# Second-order perturbation theory made rigorous with dressed annihilators: one O–H σ bond and three lone pairs of nitrous acid

Nitrous acid (HNO₂, SMILES ON=O, with its heavy atoms numbered from the left). Bond lengths in Å: O1–H 0.99. We keep 8 electrons in 5 localized RHF/def2-SVP orbitals, and freeze the other 16. Filled in the mean field: 1 = σ(O1–H), 2 = sp(O1), 3 = sp(N), 4 = p(O1). Empty: 5 = σ*(O1–H).

H = Σ h_pq E_pq + ½ Σ (pq|rs) (E_pq E_rs − δ_qr E_ps), where E_pq = a†_p↑ a_q↑ + a†_p↓ a_q↓. It is defined by these rounded integrals, in units of 10 millihartree, with h_pq = h_qp and (pq|rs) = (qp|rs) = (rs|pq). Any others are zero.
h11 = −487, h22 = −481, h33 = −339, h44 = −452, h55 = −332, h12 = −28, h13 = 7, h15 = −78, h23 = −6, h25 = 3, h35 = 1
(11|11) = 87, (11|22) = 59, (11|33) = 28, (11|44) = 64, (11|55) = 70, (22|22) = 90, (22|33) = 32, (22|44) = 69, (22|55) = 52, (33|33) = 81, (33|44) = 34, (33|55) = 26, (44|44) = 72, (44|55) = 53, (55|55) = 66
(12|12) = 3, (14|14) = 6, (15|15) = 17, (24|24) = 8, (25|25) = 4, (35|35) = 1, (45|45) = 2
(11|12) = 2, (11|15) = 11, (11|25) = 4, (11|35) = −2, (22|12) = 3, (22|13) = −1, (22|15) = 16, (22|25) = −3, (22|35) = −1, (33|12) = −1, (33|13) = −1, (33|15) = 4, (33|23) = −1, (33|25) = −2, (33|35) = 5, (44|12) = 2, (44|13) = −1, (44|15) = 16, (44|35) = −1, (55|12) = 1, (55|15) = 2, (55|25) = 4, (55|35) = −2
(12|15) = 2, (12|25) = 2, (13|15) = −1, (14|24) = 4, (14|45) = 3, (15|25) = −1, (15|35) = 1, (24|45) = 1

Proved bounds are rounded outwards, and the gaps between them come from the printed numbers. Means, estimates and other approximate numbers below are rounded one at a time, so a list of them can miss its exact total in the last digit, and one that shows as zero may just be small.

The aim is to bound the lowest energy E of 8 electrons from below. The plan, which follows Hastings, is to square operators that annihilate the ground state to first order in the repulsion. Write E12 for E_pq with p = 1 and q = 2, n1 = E11, T12 = E12 + E21, a1 = a_1↑ and |A|² = A†A.

## Normal order about the mean field

The mean-field determinant Φ = |22220⟩ has the energy −2078, which is worked out below. Let i and j run over its filled orbitals and a and b over its empty ones, and count holes and excited electrons by x1 = 2 − n1, x2 = 2 − n2, x3 = 2 − n3, x4 = 2 − n4 and x5 = n5. Then
H = −2078 + F + V + V† + W,
where V = ½ Σ (ia|jb) E_ai E_bj excites two electrons:
V = 8.5 E51² − E51E52 + E51E53 + 2 E52² + 0.5 E53² + E54²
W is the rest of the repulsion, written with operators X_pq (p ≤ q) that give zero on Φ: the de-excitations E_ia, the T_ij and T_ab, and δn_p, which is n_p less its value in Φ. It is Σ (pq|rs) X_pq† X_rs, with a factor ½ on each term in which neither X is a de-excitation. That leaves a one-electron operator F. It is the Fock operator, measured from Φ,
107 x1 + 82 x2 + 70 x3 + 60 x4 + 46 x5 − 25 T12 + 2 T13 − 7 T23 + T25 − T35
less the self-repulsion that W gives to a single hole or excited electron, which is ½ Σ_k (ik|kj) or ½ Σ_c (ac|cb), summed over the orbitals on its own side:
F = 59 x1 + 31.5 x2 + 29.5 x3 + 17 x4 + 13 x5 − 20.5 T12 + 1.5 T13 − 7.5 T23 + T25 − T35

## A trial state

H is small enough to diagonalize numerically, so we use the ground state and its energy to choose a short trial state, allowing up to seven configurations and 26 determinants in all. For an upper bound, mix these configurations, where |↑↓222⟩ means a†_1↑ a†_2↓ a†_3↑ a†_3↓ a†_4↑ a†_4↓ a†_5↑ a†_5↓ acting on the vacuum, and so on:
φ1 = |22220⟩
φ2 = |02222⟩
φ3 = |↑↓222⟩ − |↓↑222⟩
φ4 = |20222⟩
φ5 = |22↑2↓⟩ − |22↓2↑⟩
φ6 = |22202⟩
The determinant |22220⟩ has the energy −2·487 − 2·481 − 2·339 − 2·452 + 87 + 90 + 81 + 72 + 4·59 + 4·28 + 4·64 + 4·32 + 4·69 + 4·34 − 2·3 − 2·6 − 2·8 = −2078. By the Slater–Condon rules, the lower triangle of ⟨φi|H + 2078|φj⟩ is
φ1: 0
φ2: 17, 213
φ3: 2, −48, 372
φ4: 4, 3, −50, 212
φ5: −2, 2, 0, 0, 184
φ6: 2, 6, −8, 8, 0, 142
Take ψ = 100 φ1 − 8 φ2 − 2 φ3 − 2 φ4 + φ5 − φ6. Then ⟨ψ|H + 2078|ψ⟩ = −15882 and ⟨ψ|ψ⟩ = 10079, so E ≤ −2078 − 15882/10079 ≤ −2079.57.

For comparison, second-order perturbation theory lowers the energy by Σ (ia|jb)(2 (ia|jb) − (ib|ja))/(ε_a + ε_b − ε_i − ε_j). With the diagonal of the Fock matrix as ε, and one term for each set of orbitals, that is 289/306 + 2/281 + 2/269 + 16/256 + 1/232 + 4/212 ≈ 1.04. It is an estimate, and not a bound in either direction.

## Dropping the rest of the repulsion

W gives zero on Φ, so dropping it costs nothing at first order. But it has to be nonnegative, and the factor ½, or the rounding of the integrals, can spoil that. Here T14² has the coefficient 3, |E45|² has 2 and each of their cross terms 3, whose square is more than the product. Add a little of some |X|², and pay for that out of F, using |E_ia|² ≤ x_i + x_a, δn_p² ≤ 2 x_p, and T_pq² ≤ 2 x_p + 2 x_q for two filled or two empty orbitals. Where W has some to spare, it can give to F instead, because an integer q has q² ≥ ±q. We tune these amounts numerically for the best bound, together with the weights of the squares in the next section.

Since the δn add up to zero, δn5 can be eliminated, and an exact Cholesky factorization of the coefficients then shows that
W + 4.9 δn4² + 2.5 δn5² + 0.5 T12² + T13² + 0.6 T14² + 0.2 T23² + 1.3|E25|² + 1.5|E35|² + 0.7|E45|² − 2.3 δn2² − 2.4(δn1 + δn5)² ≥ 0.
Use (δn1 + δn5)² ≥ −x1 + x5. The terms after W are at most 6.6 x1 + 0.4 x2 + 3.9 x3 + 11.7 x4 + 6.1 x5, which comes out of F.

## Dressing the annihilators

To first order the ground state is (1 − ½ Σ t_iajb E_ai E_bj) Φ, for some amplitudes t. To that order it is annihilated by a_a + θ_a and by a_i† + θ_i, where
θ_a = Σ t_iajb a_i E_bj (summed over i, j, b) and θ_i = −Σ t_iajb a_a† E_bj (summed over a, j, b).
Square each of these with a weight w_p, and add its partner w_p |θ_p†|², and the same for spin down. The squares contain w_p x_p, which comes out of F. Their cross terms add up to exactly V + V† if
t_iajb = (ia|jb)/(w_i + w_a + w_j + w_b).
What remains is the anticommutator w_p (θ†θ + θθ†), in which the partner has cancelled the terms with six fermion operators. To bound it, expand θ = Σ c_m m, where each m is a different product of three operators that create holes or excited electrons. Each m†m + mm† is at most 1. If m and m′ have no factor in common, m† anticommutes with m′. If they share one or two factors, their cross terms are at most ½ |c c′| or |c c′| times the number of holes and excited electrons in the spin orbitals that they don't share.

The constants add up to the second-order formula with w_a in place of ε_a and −w_i in place of ε_i, so the weights should be as large as F allows. Its coefficients of x, after paying for W, are (52.4, 31.1, 25.6, 5.3, 6.9). There are as many holes as excited electrons, so a chemical potential can move any amount from one side to the other. Only the sums w_i + w_a matter, and the tightest limit is about w4 + w5 ≤ 12.2. It can be worth exceeding a limit, but then the leftover one-electron operator goes negative, and that is paid for below. To avoid that, some must also be kept back for the cross terms, and a term b T_pq between two filled or two empty orbitals needs the amounts kept back from them to have a product of about b² or more. We alternate between tuning and adjusting what is kept back for the cross terms, and stop after three adjustments. Tuning the weights numerically, together with the changes to W, gives
w1 = 35, w2 = 6.6, w3 = 2.4, w4 = 9.6, w5 = 2.4
The second-order formula then gives 289/74.8 + 2/46.4 + 2/42.2 + 16/18 + 1/9.6 + 4/24 ≈ 5.11.
With Σ for the sum over the two spins, and rounding up,
θ1 = −(17/74.8) a5†E51 + (1/46.4) a5†E52 − (1/42.2) a5†E53
35 Σ (θ1†θ1 + θ1θ1†) ≤ 3.69 + 0.36 x1 + 0.19 x2 + 0.21 x3
θ2 = (1/46.4) a5†E51 − (4/18) a5†E52
6.6 Σ (θ2†θ2 + θ2θ2†) ≤ 0.66 + 0.04 x1 + 0.04 x2
θ3 = −(1/42.2) a5†E51 − (1/9.6) a5†E53
2.4 Σ (θ3†θ3 + θ3θ3†) ≤ 0.06 + 0.01 x1 + 0.01 x3
θ4 = −(2/24) a5†E54
9.6 Σ (θ4†θ4 + θ4θ4†) ≤ 0.14
θ5 = (17/74.8) a1E51 − (1/46.4) a1E52 + (1/42.2) a1E53 − (1/46.4) a2E51 + (4/18) a2E52 + (1/42.2) a3E51 + (1/9.6) a3E53 + (2/24) a4E54
2.4 Σ (θ5†θ5 + θ5θ5†) ≤ 0.59 + 0.34 x1 + 0.31 x2 + 0.21 x3 + 0.13 x4

Subtracting all this leaves the one-electron operator
16.65 x1 + 23.96 x2 + 22.77 x3 − 4.43 x4 + 4.5 x5 − 20.5 T12 + 1.5 T13 − 7.5 T23 + T25 − T35
It is zero in Φ. Filling the lowest eigenvectors of its matrix, with their eigenvalues bounded in exact arithmetic, shows that it is never below −0.64. Hence
E ≥ −2078 − 3.69 − 0.66 − 0.06 − 0.14 − 0.59 − 0.64 = −2083.78

The lower bound is at most 4.21 below the upper bound. Evaluating each nonnegative part in ψ shows where that slack lies.

| part | slack |
| --- | --- |
| the squares of the dressed operators | 2.62 |
| their partners | 0.03 |
| the bounds on the anticommutators | 0.05 |
| the dropped W, and the bounds on the terms added to it | 0.73 |
| the leftover one-electron operator | 0.77 |
| rounding of the total and of the rows above | 0.01 |

We also tried keeping parts of |E15|² and |E25|² back from W and dressing them too, but tuning showed that little or nothing is worth keeping, so we stay with the simpler proof. For such a try we roughly estimate each de-excitation's gain, and take up to four, in the order of their orbitals, from those whose estimates are over 8% of the largest.

## Result

So −2083.78 ≤ E ≤ −2079.57 is proved for this Hamiltonian. The window is 4.21 wide (about 42 millihartree), against the 1.57 by which the upper bound lies below the mean-field determinant. Diagonalizing in floating point gives E ≈ −2079.62, which isn't part of the proof.

# The same method for three empty orbitals and one lone pair of BeCl⁻ at 3.85 Å

BeCl⁻, with its nuclei 3.85 Å apart along z. We keep 2 electrons in 4 localized RHF/cc-pVDZ orbitals, and freeze the other 20. Filled in the mean field: 1 = s(Be). Empty: 2 = px(Be), 3 = py(Be), 4 = pz(Be).

H = Σ h_pq E_pq + ½ Σ (pq|rs) (E_pq E_rs − δ_qr E_ps), where E_pq = a†_p↑ a_q↑ + a†_p↓ a_q↓. It is defined by these rounded integrals, in units of 10 millihartree, with h_pq = h_qp and (pq|rs) = (qp|rs) = (rs|pq). Any others are zero.
h11 = −51, h22 = −37, h33 = −37, h44 = −35, h14 = 1
(11|11) = 34, (11|22) = 34, (11|33) = 34, (11|44) = 33, (22|22) = 37, (22|33) = 33, (22|44) = 33, (33|33) = 37, (33|44) = 33, (44|44) = 36
(12|12) = 7, (13|13) = 7, (14|14) = 7, (23|23) = 2, (24|24) = 2, (34|34) = 2
(11|14) = −1, (22|14) = 1, (33|14) = 1, (44|14) = 2
(12|24) = 1, (13|34) = 1

The aim is to bound the lowest energy E of 2 electrons from below.

## Normal order about the mean field

The mean-field determinant Φ = |2000⟩ has the energy −68, which is worked out below. Let i and j run over its filled orbitals and a and b over its empty ones, and count holes and excited electrons by x1 = 2 − n1, x2 = n2, x3 = n3 and x4 = n4. Then
H = −68 + F + V + V† + W,
where V = ½ Σ (ia|jb) E_ai E_bj excites two electrons:
V = 3.5 E21² + 3.5 E31² + 3.5 E41²
W is the rest of the repulsion, written with operators X_pq (p ≤ q) that give zero on Φ: the de-excitations E_ia, the T_ij and T_ab, and δn_p, which is n_p less its value in Φ. That leaves a one-electron operator F. It is the Fock operator, measured from Φ,
17 x1 + 24 x2 + 24 x3 + 24 x4
less the self-repulsion that W gives to a single hole or excited electron, which is ½ Σ_k (ik|kj) or ½ Σ_c (ac|cb), summed over the orbitals on its own side:
F = 3.5 x2 + 3.5 x3 + 4 x4

## A trial state

H is small enough to diagonalize numerically, so we use the ground state and its energy to choose a short trial state, allowing up to seven configurations and 26 determinants in all. For an upper bound, mix these configurations, where |↑00↓⟩ means a†_1↑ a†_4↓ acting on the vacuum, and so on:
φ1 = |2000⟩
φ2 = |0200⟩ + |0020⟩
φ3 = |0002⟩
φ4 = |↑00↓⟩ − |↓00↑⟩
The determinant |2000⟩ has the energy −2·51 + 34 = −68. By the Slater–Condon rules, the lower triangle of ⟨φi|H + 68|φj⟩ is
φ1: 0
φ2: 14, 66
φ3: 7, 4, 34
φ4: 0, 4, 6, 44
Take ψ = 50 φ1 − 9 φ2 − 9 φ3 + 2 φ4. Then ⟨ψ|H + 68|ψ⟩ = −10336 and ⟨ψ|ψ⟩ = 2751, so E ≤ −68 − 10336/2751 ≤ −71.75.

For comparison, second-order perturbation theory lowers the energy by Σ (ia|jb)(2 (ia|jb) − (ib|ja))/(ε_a + ε_b − ε_i − ε_j). With the diagonal of the Fock matrix as ε, and one term for each set of orbitals, that is 49/82 + 49/82 + 49/82 ≈ 1.79.

## Dropping the rest of the repulsion

W gives zero on Φ, so dropping it costs nothing at first order. But it has to be nonnegative, and the factor ½, or the rounding of the integrals, can spoil that. Add a little of some |X|², and pay for that out of F, using |E_ia|² ≤ x_i + x_a, δn_p² ≤ 2 x_p, and T_pq² ≤ 2 x_p + 2 x_q for two filled or two empty orbitals. Where W has some to spare, it can give to F instead, because an integer q has q² ≥ ±q.

Since the δn add up to zero, δn4 can be eliminated, and an exact Cholesky factorization of the coefficients then shows that
W + 0.9 δn1² − 1.5 δn2² − 1.5 δn3² − 1.5 δn4² ≥ 0.
The terms after W are at most 1.8 x1 − 1.5 x2 − 1.5 x3 − 1.5 x4, which comes out of F.

## Dressing the annihilators

The constants add up to the second-order formula with w_a in place of ε_a and −w_i in place of ε_i, so the weights should be as large as F allows. Its coefficients of x, after paying for W, are (−1.8, 5, 5, 5.5). Only the sums w_i + w_a matter, and the tightest limit is about w1 + w2 ≤ 3.2. It can be worth exceeding a limit, but then the leftover one-electron operator goes negative, and that is paid for below. Tuning the weights numerically, together with the changes to W, gives
w1 = 2.9, w2 = 2.9, w3 = 2.9, w4 = 3.5
The second-order formula then gives 49/11.6 + 49/11.6 + 49/12.8 ≈ 12.28.
With Σ for the sum over the two spins, and rounding up,
θ1 = −(7/11.6) a2†E21 − (7/11.6) a3†E31 − (7/12.8) a4†E41
2.9 Σ (θ1†θ1 + θ1θ1†) ≤ 5.96 + 2.02 x2 + 2.02 x3 + 1.92 x4
θ2 = (7/11.6) a1E21
2.9 Σ (θ2†θ2 + θ2θ2†) ≤ 2.12
θ3 = (7/11.6) a1E31
2.9 Σ (θ3†θ3 + θ3θ3†) ≤ 2.12
θ4 = (7/12.8) a1E41
3.5 Σ (θ4†θ4 + θ4θ4†) ≤ 2.1

Subtracting all this leaves the one-electron operator
−4.7 x1 + 0.08 x2 + 0.08 x3 + 0.08 x4
It is zero in Φ. Filling the lowest eigenvectors of its matrix, with their eigenvalues bounded in exact arithmetic, shows that it is never below −9.24. Hence
E ≥ −68 − 5.96 − 2.12 − 2.12 − 2.1 − 9.24 = −89.54

The lower bound is at most 17.79 below the upper bound.

| part | slack |
| --- | --- |
| the squares of the dressed operators | 5.37 |
| their partners | 0.71 |
| the bounds on the anticommutators | 0.78 |
| the dropped W, and the bounds on the terms added to it | 2.51 |
| the leftover one-electron operator | 8.41 |
| rounding of the total and of the rows above | 0.01 |

## Dressing the de-excitations too

The squares would vanish on the ground state, to first order, if their amplitudes were right. But moving the pair from 1 to 2 has t ≈ 0.60, against 0.18 in ψ, because its denominator is too small. The dropped W contains (ia|ia) |E_ia|², which repels the state in which both electrons have moved from i to a. So keep a part k |E_ia|² back from W, and dress it as well. Between the occupations (2, 0) and (0, 2) of i and a, |E_ia|² + t (E_ai² + E_ia²) + 2t² is at least the square 2 (t, 1)ᵀ(t, 1), and elsewhere it is nonnegative. That adds 2k to the denominator D = 2 w_i + 2 w_a of this one amplitude. If all of K = (ia|ia) could be kept, the gain would be K²/D − K²/(D + 2K).

| i → a | K | D | estimated gain |
| --- | --- | --- | --- |
| 1 → 2 | 7 | 11.6 | 2.31 |
| 1 → 3 | 7 | 11.6 | 2.31 |
| 1 → 4 | 7 | 12.8 | 2.00 |

But the more is kept, the more it costs to keep the rest of W nonnegative. In this step we consider only the de-excitations whose estimated gains are over 8% of the largest, and at most the first four of those. Try it for 1 → 2, 1 → 3 and 1 → 4. Tuning everything again gives k = 5.9 for 1 → 2, k = 5.9 for 1 → 3 and k = 2.5 for 1 → 4.

Since the δn add up to zero, δn4 can be eliminated, and an exact Cholesky factorization of the coefficients then shows that
W − 5.9|E12|² − 5.9|E13|² − 2.5|E14|² + 1.4 δn1² − 1.8 δn2² − 1.8 δn3² − 1.3 δn4² ≥ 0.
Apart from those kept back, the terms after W are at most 2.8 x1 − 1.8 x2 − 1.8 x3 − 1.3 x4, which comes out of F.

The weights from the same tuning are
w1 = 0.9, w2 = 1, w3 = 1, w4 = 0.9
for which the second-order formula gives 49/15.6 + 49/15.6 + 49/8.6 ≈ 11.98.
With the new denominators in the θ,
0.9 Σ (θ1†θ1 + θ1θ1†) ≤ 1.92 + 0.51 x2 + 0.51 x3 + 0.66 x4
1 Σ (θ2†θ2 + θ2θ2†) ≤ 0.41
1 Σ (θ3†θ3 + θ3θ3†) ≤ 0.41
0.9 Σ (θ4†θ4 + θ4θ4†) ≤ 1.2
5.9 (|E12|² + (7/15.6)(E21² + E12²)) ≥ −2.38
5.9 (|E13|² + (7/15.6)(E31² + E13²)) ≥ −2.38
2.5 (|E14|² + (7/8.6)(E41² + E14²)) ≥ −3.32

Subtracting all this leaves the one-electron operator
−3.7 x1 + 3.79 x2 + 3.79 x3 + 3.74 x4
It is zero in Φ. Filling the lowest eigenvectors of its matrix, with their eigenvalues bounded in exact arithmetic, shows that it is never below 0. Hence
E ≥ −68 − 1.92 − 0.41 − 0.41 − 1.2 − 2.38 − 2.38 − 3.32 = −80.02

The lower bound is at most 8.27 below the upper bound.

| part | slack |
| --- | --- |
| the squares of the dressed operators | 1.82 |
| their partners | 0.21 |
| the bounds on the anticommutators | 0.27 |
| the dressed E12 | 1.00 |
| the dressed E13 | 1.00 |
| the dressed E14 | 2.15 |
| the dropped W, and the bounds on the terms added to it | 1.81 |
| the leftover one-electron operator | 0.01 |

## Result

So −80.02 ≤ E ≤ −71.75 is proved for this Hamiltonian. The window is 8.27 wide (about 83 millihartree), against the 3.75 by which the upper bound lies below the mean-field determinant. Diagonalizing in floating point gives E ≈ −71.76, which isn't part of the proof.

# The same method for 4 electrons in 5 orbitals of the cation C=C1C[C+]1Cl

The cation C₄H₄Cl⁺ (SMILES C=C1C[C+]1Cl, with its heavy atoms numbered from the left). Bond lengths in Å: C4–Cl 1.60; C2–C4 1.39. We keep 4 electrons in 5 delocalized RHF/6-31G orbitals, named by their main parts, and freeze the other 40. Filled in the mean field: 1 = σ(C4–Cl) + σ(C2–C4), 2 = σ(C4–Cl) − σ(C2–C4). Empty: 3 = p(C4), 4 = σ*(C4–Cl) − σ*(C2–C4), 5 = σ*(C4–Cl) + σ*(C2–C4).

H = Σ h_pq E_pq + ½ Σ (pq|rs) (E_pq E_rs − δ_qr E_ps), where E_pq = a†_p↑ a_q↑ + a†_p↓ a_q↓. It is defined by these rounded integrals, in units of 10 millihartree, with h_pq = h_qp and (pq|rs) = (qp|rs) = (rs|pq). Any others are zero.
h11 = −271, h22 = −252, h33 = −191, h44 = −166, h55 = −142, h12 = 3, h14 = −25, h15 = 2, h24 = −3, h25 = −20
(11|11) = 62, (11|22) = 48, (11|33) = 47, (11|44) = 54, (11|55) = 46, (22|22) = 61, (22|33) = 47, (22|44) = 43, (22|55) = 59, (33|33) = 51, (33|44) = 44, (33|55) = 49, (44|44) = 50, (44|55) = 43, (55|55) = 62
(12|12) = 10, (13|13) = 4, (14|14) = 12, (15|15) = 3, (23|23) = 2, (24|24) = 5, (25|25) = 13, (34|34) = 4, (35|35) = 2, (45|45) = 6
(11|12) = 5, (11|14) = 8, (11|15) = −1, (11|24) = −3, (11|25) = 9, (11|45) = 4, (22|12) = −8, (22|14) = 7, (22|15) = 1, (22|24) = 5, (22|25) = 3, (22|45) = −5, (33|12) = −2, (33|14) = 10, (33|24) = 2, (33|25) = 9, (44|12) = 4, (44|14) = 5, (44|15) = −1, (44|24) = −3, (44|25) = 6, (44|45) = 4, (55|12) = −8, (55|14) = 8, (55|15) = 2, (55|24) = 7, (55|25) = 3, (55|45) = −5
(12|14) = −3, (12|15) = 1, (12|24) = −3, (12|25) = 2, (12|45) = 7, (13|23) = −1, (13|34) = 4, (13|35) = −1, (14|15) = 1, (14|24) = 2, (14|25) = 6, (14|45) = −1, (15|24) = 3, (15|25) = −2, (23|34) = −1, (23|35) = 1, (24|25) = −2, (24|45) = −2, (25|45) = 5, (34|35) = −1

The aim is to bound the lowest energy E of 4 electrons from below.

## Normal order about the mean field

The mean-field determinant Φ = |22000⟩ has the energy −751, which is worked out below. Let i and j run over its filled orbitals and a and b over its empty ones, and count holes and excited electrons by x1 = 2 − n1, x2 = 2 − n2, x3 = n3, x4 = n4 and x5 = n5. Then
H = −751 + F + V + V† + W,
where V = ½ Σ (ia|jb) E_ai E_bj excites two electrons:
V = 2 E31² − E31E32 + 6 E41² + E41E51 + 2 E41E42 + 6 E41E52 + 1.5 E51² + 3 E51E42 − 2 E51E52 + E32² + 2.5 E42² − 2 E42E52 + 6.5 E52²
W is the rest of the repulsion, written with operators X_pq (p ≤ q) that give zero on Φ: the de-excitations E_ia, the T_ij and T_ab, and δn_p, which is n_p less its value in Φ. That leaves a one-electron operator F. It is the Fock operator, measured from Φ,
123 x1 + 105 x2 − 9 x3 + 11 x4 + 52 x5 + T15 − T24 − T45
less the self-repulsion that W gives to a single hole or excited electron, which is ½ Σ_k (ik|kj) or ½ Σ_c (ac|cb), summed over the orbitals on its own side:
F = 87 x1 + 69.5 x2 − 37.5 x3 − 19 x4 + 17 x5 − 1.5 T12 + T15 − T24

## A trial state

H is small enough to diagonalize numerically, so we use the ground state and its energy to choose a short trial state, allowing up to seven configurations and 26 determinants in all. For an upper bound, mix these configurations, where |↑↓020⟩ means a†_1↑ a†_2↓ a†_4↑ a†_4↓ acting on the vacuum, and so on:
φ1 = |22000⟩
φ2 = |02020⟩
φ3 = |20002⟩
φ4 = |↑↑0↓↓⟩ + |↑↓0↑↓⟩ − 2|↑↓0↓↑⟩ − 2|↓↑0↑↓⟩ + |↓↑0↓↑⟩ + |↓↓0↑↑⟩
φ5 = |20020⟩
φ6 = |02200⟩
φ7 = |↑↓020⟩ − |↓↑020⟩
The determinant |22000⟩ has the energy −2·271 − 2·252 + 62 + 61 + 4·48 − 2·10 = −751. By the Slater–Condon rules, the lower triangle of ⟨φi|H + 751|φj⟩ is
φ1: 0
φ2: 12, 188
φ3: 13, 0, 227
φ4: −36, 6, 6, 2706
φ5: 5, 10, 6, 42, 181
φ6: 4, 4, 0, 0, 0, 161
φ7: −4, 2, 0, 12, 28, 0, 362
Take ψ = 200 φ1 − 12 φ2 − 11 φ3 + 3 φ4 − 5 φ5 − 5 φ6 + 3 φ7. Then ⟨ψ|H + 751|ψ⟩ = −90615 and ⟨ψ|ψ⟩ = 40441, so E ≤ −751 − 90615/40441 ≤ −753.24.

For comparison, second-order perturbation theory lowers the energy by Σ (ia|jb)(2 (ia|jb) − (ib|ja))/(ε_a + ε_b − ε_i − ε_j). With the diagonal of the Fock matrix as ε, and one term for each set of orbitals, that is 16/228 + 2/210 + 144/268 + 2/309 + 8/250 + 108/291 + 9/350 + 8/332 + 4/192 + 25/232 + 8/273 + 169/314 ≈ 1.77.

## Dropping the rest of the repulsion

W gives zero on Φ, so dropping it costs nothing at first order. But it has to be nonnegative, and the factor ½, or the rounding of the integrals, can spoil that. Here |E13|² has the coefficient 4, T34² has 2 and each of their cross terms 4, whose square is more than the product. Add a little of some |X|², and pay for that out of F, using |E_ia|² ≤ x_i + x_a, δn_p² ≤ 2 x_p, and T_pq² ≤ 2 x_p + 2 x_q for two filled or two empty orbitals. Where W has some to spare, it can give to F instead, because an integer q has q² ≥ ±q.

Since the δn add up to zero, δn5 can be eliminated, and an exact Cholesky factorization of the coefficients then shows that
W + 0.5 δn1² + 0.1 δn3² + 1.3 δn4² + 1.1 δn5² + 0.9 T12² + 2.5|E13|² + 2.2|E15|² + 3.1|E24|² + 0.8|E25|² + 0.8 T34² + 1.6 T45² ≥ 0.
The terms after W are at most 7.5 x1 + 5.7 x2 + 4.3 x3 + 10.5 x4 + 8.4 x5, which comes out of F.

## Dressing the annihilators

The constants add up to the second-order formula with w_a in place of ε_a and −w_i in place of ε_i, so the weights should be as large as F allows. Its coefficients of x, after paying for W, are (79.5, 63.8, −41.8, −29.5, 8.6). Only the sums w_i + w_a matter, and the tightest limit is about w2 + w3 ≤ 22. It can be worth exceeding a limit, but then the leftover one-electron operator goes negative, and that is paid for below. Tuning the weights numerically, together with the changes to W, gives
w1 = 26, w2 = 7.8, w3 = 7.8, w4 = 15, w5 = 49
The second-order formula then gives 16/67.6 + 2/49.4 + 144/82 + 2/116 + 8/63.8 + 108/97.8 + 9/150 + 8/131.8 + 4/31.2 + 25/45.6 + 8/79.6 + 169/113.6 ≈ 5.67.
With Σ for the sum over the two spins, and rounding up,
θ1 = −(4/67.6) a3†E31 + (1/49.4) a3†E32 − (12/82) a4†E41 − (1/116) a4†E51 − (2/63.8) a4†E42 − (6/97.8) a4†E52 − (1/116) a5†E41 − (3/150) a5†E51 − (3/97.8) a5†E42 + (2/131.8) a5†E52
26 Σ (θ1†θ1 + θ1θ1†) ≤ 1.71 + 0.47 x1 + 0.58 x2 + 0.36 x3 + 0.93 x4 + 0.76 x5
θ2 = (1/49.4) a3†E31 − (2/31.2) a3†E32 − (2/63.8) a4†E41 − (3/97.8) a4†E51 − (5/45.6) a4†E42 + (2/79.6) a4†E52 − (6/97.8) a5†E41 + (2/131.8) a5†E51 + (2/79.6) a5†E42 − (13/113.6) a5†E52
7.8 Σ (θ2†θ2 + θ2θ2†) ≤ 0.59 + 0.23 x1 + 0.2 x2 + 0.16 x3 + 0.47 x4 + 0.46 x5
θ3 = (4/67.6) a1E31 − (1/49.4) a1E32 − (1/49.4) a2E31 + (2/31.2) a2E32
7.8 Σ (θ3†θ3 + θ3θ3†) ≤ 0.14 + 0.08 x1 + 0.08 x2
θ4 = (12/82) a1E41 + (1/116) a1E51 + (2/63.8) a1E42 + (6/97.8) a1E52 + (2/63.8) a2E41 + (3/97.8) a2E51 + (5/45.6) a2E42 − (2/79.6) a2E52
15 Σ (θ4†θ4 + θ4θ4†) ≤ 1.26 + 0.87 x1 + 0.88 x2 + 0.37 x4 + 0.43 x5
θ5 = (1/116) a1E41 + (3/150) a1E51 + (3/97.8) a1E42 − (2/131.8) a1E52 + (6/97.8) a2E41 − (2/131.8) a2E51 − (2/79.6) a2E42 + (13/113.6) a2E52
49 Σ (θ5†θ5 + θ5θ5†) ≤ 2 + 1.15 x1 + 1.11 x2 + 0.86 x4 + 0.67 x5

Subtracting all this leaves the one-electron operator
50.7 x1 + 53.15 x2 − 50.12 x3 − 47.13 x4 − 42.72 x5 − 1.5 T12 + T15 − T24
It is zero in Φ. Filling the lowest eigenvectors of its matrix, with their eigenvalues bounded in exact arithmetic, shows that it is never below −0.61. Hence
E ≥ −751 − 1.71 − 0.59 − 0.14 − 1.26 − 2 − 0.61 = −757.31

The lower bound is at most 4.07 below the upper bound.

| part | slack |
| --- | --- |
| the squares of the dressed operators | 2.15 |
| their partners | 0.03 |
| the bounds on the anticommutators | 0.16 |
| the dropped W, and the bounds on the terms added to it | 0.98 |
| the leftover one-electron operator | 0.76 |
| rounding of the total and of the rows above | −0.01 |

We also tried keeping parts of |E14|², |E24|² and |E25|² back from W and dressing them too, but tuning showed that little or nothing is worth keeping, so we stay with the simpler proof.

## Result

So −757.31 ≤ E ≤ −753.24 is proved for this Hamiltonian. The window is 4.07 wide (about 41 millihartree), against the 2.24 by which the upper bound lies below the mean-field determinant. Diagonalizing in floating point gives E ≈ −753.48, which isn't part of the proof.